Boundary terms in a cluster bound for the Kondo lattice model on the breathing kagome lattice at n = 1

Spin-½ electrons move on an infinite two-dimensional lattice with sites A, B and C in each cell. Each site i also has a localized spin ½, labelled i′. Each cell's bonds, with the far end's cell offset in brackets, are of two types:
  α (up triangles): A–B, A–C, B–C, with t = 1
  β (down triangles): B–A(1,0), C–A(0,1), B–C(1,−1), with t = 0.7
Each site has four bonds.

  H = −Σ_bonds t T_ij + Σ_sites J_K S_i·S_i′,

with T_ij = Σ_σ (c†_iσ c_jσ + h.c.), n_i = n_i↑ + n_i↓ and S_i the spin at i. Here J_K = 1. There is n = 1 electron per site, and e is the ground-state energy per site.

Take the cluster A01 B01 C10, with sites numbered 1 to 3 in that order. Sites are named by position, so B10 is site B of cell (1,0). Which equalities between the means of equivalent operators raise its lower bound on e most, starting from equal weights?

Bounds are rounded outwards (lower ones down, upper ones up). Gaps and percentages come from the printed numbers.

Averaging a ground state over the lattice's symmetries keeps its energy and gives equivalent terms equal means. All sites are equivalent. So if a cluster operator h has the same total coefficient, for each type of term, as one cell of H − μ Σ n_i, then 3e − 3μ = ⟨h⟩, which is at least the lowest level λ of h over all sectors of particle number and Sᶻ. Each bound has its own best μ, and a cluster's means refer to a mixture of the lowest states of h with the right density. The cluster has the bonds α 12, β 23. Equal weights give
  h = −3 T_12 − 2.1 T_23 + (S_1·S_1′ + S_2·S_2′ + S_3·S_3′) − μ[(n_1 + n_2 + n_3)],
and e ≥ −2.6531 at μ ≈ 0.00. The largest sector has 56 states. Some of the means that should agree are (uncertified)
  S_1·S_1′ −0.158, S_2·S_2′ −0.063, S_3·S_3′ −0.520.

Upper bounds come from trial states. Uncorrelated sites, filled at random so as to minimize just the on-site terms, have energy −0.75. A Fermi sea among frozen local spins (hardly any net spin) gives e ≤ −1.4964. Separate strips holding 5/6 of the bonds, in matrix-product states of bond dimension 120, give e ≤ −1.4879. A gap is the distance from a lower bound to −1.4964, relative to the energy −0.75 + 1.4964 = 0.7464 gained over the uncorrelated sites.

If operators F and G are equivalent in the lattice, a multiple of F − G may be added to h, and the best one forces ⟨F⟩ = ⟨G⟩. We write d_i = n_i↑ n_i↓. For the five types of operator whose means disagree most, among simple ones on up to three orbitals, imposing just the most violated relation gives
  n_3 S_2·S_2′ − n_2 S_3·S_3′, with mean 0.457: e ≥ −2.5640;
  S_2·S_2′ − S_3·S_3′, with mean 0.457: e ≥ −2.5578;
  n_3 d_2 − n_2 d_3, with mean 0.133: e ≥ −2.5923;
  d_2 − d_3, with mean 0.133: e ≥ −2.6266;
  d_3 S_2·S_2′ − d_2 S_3·S_3′, with mean 0.132: e ≥ −2.5825.
Each step below makes such trials and keeps the best, reoptimizing all coefficients. An arrow is a translation, and ~ another symmetry.
step | F | G | their sites | ⟨F⟩, ⟨G⟩ before | both after | lower bound | its rise as a share of the starting gap
1 | S_2·S_2′ | S_3·S_3′ | B01 ~ C10 | −0.063, −0.520 | −0.068 | −2.5578 | 8.2%
2 | S_3·S_3′ | S_1·S_1′ | C10 ~ A01 | −0.068, −0.332 | −0.106 | −2.4890 | 5.9%
3 | n_2 S_1·S_2′ | n_1 S_1′·S_2 | B01 A01 ~ A01 B01 | 0.068, 0.021 | 0.021 | −2.4890 | 0%
4 | S_2·S_3′ | S_2′·S_3 | B01 C10 ~ B01 C10 | 0.008, −0.043 | 0.0005 | −2.4890 | 0%

Steps 3 and 4 bring in operators that h did not contain. Rounded to three decimals, which removes steps 3 and 4, the final certificate, at μ = 0, adds to h
  2(S_2·S_2′ − S_3·S_3′) + (S_3·S_3′ − S_1·S_1′).
With 0, 1, 2, … electrons the lowest levels are about 0.00, −4.96, −7.467, −7.467, −7.467, −4.96, 0.00. The proved minimum gives e ≥ −7.4668/3 ≥ −2.4890.

Optimizing the weights of H's terms imposes 4 relations and gives −2.4890. Whole families (on any orbitals, primed or not), with X_ij = Σ_σ (c†_iσ c_jσ + h.c.) n_i,−σ and S_ij = ½ c†_i σ c_j + h.c. (σ being the Pauli matrices), add to that:
family | more relations | lower bound | share of that gap closed
+ the families on up to two orbitals together | 8 | −2.4889 | 0.01%
+ the families on up to three orbitals together | 22 | −2.4882 | 0.1%
The families d_k S_i·S_j, d_i, S_i·S_j, X_ij, n_i d_j, S_k·S_ij and n_k S_i·S_j, with 22 relations in all, gain next to nothing alone and have no row. The last row took 0.3 s from a warm start, and the four chosen relations reach 99.5% of its gain over their starting point.

The gap 0.9918 of the best bound splits among the terms of H by the difference of their uncertified means:
term | coefficient per site | mean in the bound | in the best trial state | part of the gap
S_i·S_i′ | 1 | −0.103 | −0.036 | 0.067
T_ij on α bonds | −1 | 1.601 | 0.911 | 0.690
T_ij on β bonds | −0.7 | 1.121 | 0.785 | 0.235

Result: −2.4882 ≤ e ≤ −1.4964, a gap of 133%. The lower bound comes from adding the families on up to three orbitals together, by a separate certificate that is not shown.